Weighted cluster bounds for the attractive Hubbard model on the square lattice at n = 5/6

Spin-½ electrons move on an infinite two-dimensional lattice. The bond vectors, in the lattice basis, are (1,0), (0,1). Each site has four bonds.

  H = −Σ_bonds t T_ij + Σ_sites U d_i,

with T_ij = Σ_σ (c†_iσ c_jσ + h.c.), n_i = n_i↑ + n_i↓ and d_i = n_i↑ n_i↓. Here t = 1 and U = −4. There are n = 5/6 electrons per site, and e is the ground-state energy per site. How well do clusters of 2 to 8 sites, and stars, bound e from below?

Bounds are rounded outwards (lower ones down, upper ones up), and levels are rounded down unless marked “about”. Unless stated otherwise, gaps and percentages come from the printed numbers.

Single bonds. Sharing each site's terms equally among its bonds writes H as a sum of two-site operators h.
  2 per cell: h = −T_12 − (d_1 + d_2). Its covalent and even ionic singlets form [[0, −2], [−2, −1]]. With N = 0 to 4 electrons the lowest levels are 0, −1, −0.5 − 0.5√17 ≥ −2.5616, −2 and −2.
A bond holds N = 5/3 on average, and the cheapest mixture has N = 0 and 2, with weights 1/6 and 5/6, so e ≥ 2 × [1/6 × (0) + 5/6 × (−2.5616)] ≥ −4.2694.

Stars. Give each site its own terms, with μ = −2.2, and half of each of its bonds. Its neighbours then enter through a single orbital 2, with hopping ½√(Σt²).
  Σt² = 4 × 1², so h = −T_12 − 4 d_1 + 2.2 n_1, with lowest levels 0, 1.1 − 0.1√221 ≥ −0.3867, −1.0592, 1.3 − 0.1√181 ≥ −0.0454 and 0.4 for N = 0 to 4.
So e ≥ −1.0592 − 2.2 × 5/6 ≥ −2.8926.

Upper bounds come from trial states. Uncorrelated sites, filled at random so as to minimize just the on-site terms, have energy −5/3. A BCS state (on-site pair amplitudes up to 0.34) gives e ≤ −2.4473. Separate strips holding 7/8 of the bonds, in matrix-product states of bond dimension 50, give e ≤ −2.3547. A gap is the distance from a lower bound to −2.4473, relative to the energy −5/3 + 2.4473 ≈ 0.7806 gained over the uncorrelated sites.

Anderson's clusters. Averaging a ground state over the lattice's symmetries keeps its energy and gives equivalent terms equal means. So if a cluster operator h has the same total coefficient, for each type of term, as one cell of H − μ Σ n_i, then e − (5/6)μ = ⟨h⟩, which is at least the lowest level λ of h over all sectors of particle number and Sᶻ. Each bound has its own best μ, and a cluster's means refer to a mixture of the lowest states of h with the right density. The table gives the lower bound on e when each total is shared equally, and when the shares are optimized. Sites are named by position, so 10 is the site at (1,0).
row | sites | shape | bonds | largest sector | equal weights | optimized | gap | seconds
(a) | 00 01 10 | path | 2 | 9 | −3.7692 | −3.6438 | 153% | <0.1
(b) | 00 01 10 11 | 4-ring | 4 | 36 | −3.0572 | −3.0572 | 78% | <0.1
(c) | 00 01 02 11 | star | 3 | 36 | −3.3870 | −3.1681 | 92% | <0.1
(d) | 00 01 02 10 11 | 4-ring, one dangling site | 5 | 100 | −3.1659 | −2.9854 | 69% | 0.2
(e) | 01 10 11 12 21 | star | 4 | 100 | −3.1746 | −2.8908 | 57% | 0.1
(f) | 00 01 02 10 11 12 | two 4-rings | 7 | 400 | −2.9770 | −2.9040 | 59% | 0.3
(g) | 01 02 10 11 12 21 | 4-ring, two dangling sites | 6 | 400 | −3.0929 | −2.8840 | 56% | 0.3
(h) | 00 01 02 10 11 12 21 | two 4-rings, one dangling site | 8 | 1225 | −3.0233 | −2.8457 | 51% | 0.9
(i) | 00 01 02 10 11 12 20 21 | three 4-rings | 10 | 4900 | −2.9157 | −2.7910 | 44% | 8
(j) | 01 02 10 11 12 13 21 22 | two 4-rings, two dangling sites | 9 | 4900 | −3.0153 | −2.8027 | 46% | 4
With equal weights (d), (e), (g), (h) and (j) each lose to some smaller cluster. Optimized, (e) with 5 sites beats every equal-weight row. At equal size, optimized (e) beats (d) and (g) beats (f) despite having fewer bonds.

Number the sites as listed, from 1. Row (a) has bonds 12 13. Its optimized weights, at μ = −2.3, round to
  h = −2(T_12 + T_13)/2 − 3.69 d_1 − 0.31(d_2 + d_3)/2 + 2.13 n_1 + 0.17(n_2 + n_3)/2.
With 0, 1, 2, … electrons the lowest levels are about 0.00, −0.64, −1.728, −1.687, −1.725, −0.18, 0.60. The proved minimum gives e ≥ −1.7277 − 2.3 × 5/6 ≥ −3.6444. A separate certificate, not shown, has less rounded coefficients, and its own minimum over all particle numbers gives −3.6438.

Row (e) has bonds 13 23 34 35. Its optimized weights, at μ = −2.14, round to
  h = −2(T_13 + T_23 + T_34 + T_35)/4 − 4 d_3 + 2.14 n_3.
The levels are about 0.00, −0.39, −1.107, −1.107, −1.107, −1.107, −1.107, −1.107, −1.107, −0.16, 0.28. The proved minimum gives e ≥ −1.1075 − 2.14 × 5/6 ≥ −2.8909. Keeping more decimals of the minimum gives −2.8908.

Row (g) has bonds 12 14 25 34 45 46. Its optimized weights, at μ = −2.19, round to
  h = −0.2(T_12 + T_25)/2 − (T_14 + T_45)/2 − 0.8(T_34 + T_46)/2 − 0.38(d_1 + d_5)/2 − 0.25 d_2 − 0.13(d_3 + d_6)/2 − 3.24 d_4 + 0.2(n_1 + n_5)/2 + 0.15 n_2 + 0.07(n_3 + n_6)/2 + 1.77 n_4.
The levels are about 0.00, −0.34, −0.99, −1.00, −1.058, −1.040, −1.061, −1.043, −1.063, −0.95, −0.92, −0.02, 0.38. The proved minimum gives e ≥ −1.0632 − 2.19 × 5/6 = −2.8882. A separate certificate with less rounded coefficients gives −2.8840.

Row (j) has bonds 12 14 25 34 45 47 56 58 78. In its certificate, at μ = −2.4, h is the sum over rows of the coefficient times the average of the operators.
operators | equal share | mean at equal shares (uncertified) | optimized coefficient, rounded
T_ij, total −2:
  T_12, T_78 | 2/9 | 1.18 | −0.2
  T_14, T_25, T_47, T_58 | 4/9 | 0.92 | −1.01
  T_34, T_56 | 2/9 | 1.16 | −0.3
  T_45 | 1/9 | 0.32 | −0.49
d_i, total −4:
  d_1, d_2, d_7, d_8 | 1/2 | 0.29 | −0.98
  d_3, d_6 | 1/4 | 0.19 | −0.02
  d_4, d_5 | 1/4 | 0.32 | −3
n_i, total 2.4:
  n_1, n_2, n_7, n_8 | 1/2 | 0.87 | 0.66
  n_3, n_6 | 1/4 | 0.58 | 0.02
  n_4, n_5 | 1/4 | 1.00 | 1.72
The levels are about 0.00, −0.21, −0.67, −0.71, −0.772, −0.763, −0.802, −0.798, −0.804, −0.759, −0.74, −0.59, −0.53, −0.33, −0.24, 0.47, 0.80. The proved minimum gives e ≥ −0.8036 − 2.4 × 5/6 = −2.8036. A separate certificate with less rounded coefficients gives −2.8027. Equal weights let ⟨T_12⟩ exceed ⟨T_45⟩ by 0.86, and the optimum brings both to about 0.88.

Reweighting (j) gains 0.2126, or 37% of its gap at equal weights. By the unrounded bounds of separate runs, reweighting only T_ij gives 37% of that gain, only n_i gives 7% and only d_i gives 3%. Reweighting all but T_ij gives 25%, all but n_i gives 39% and all but d_i gives 45%.

The gap 0.3554 of (j) splits among the terms of H by the difference of their uncertified means:
term | coefficient per site | mean in the bound | in the best trial state | part of the gap
T_ij | −2 | 0.8753 | 0.6497 | 0.451
d_i | −4 | 0.2630 | 0.2870 | −0.096

Result: −2.7910 ≤ e ≤ −2.4473, a gap of 44%. The lower bound comes from row (i), by a separate certificate that is not shown.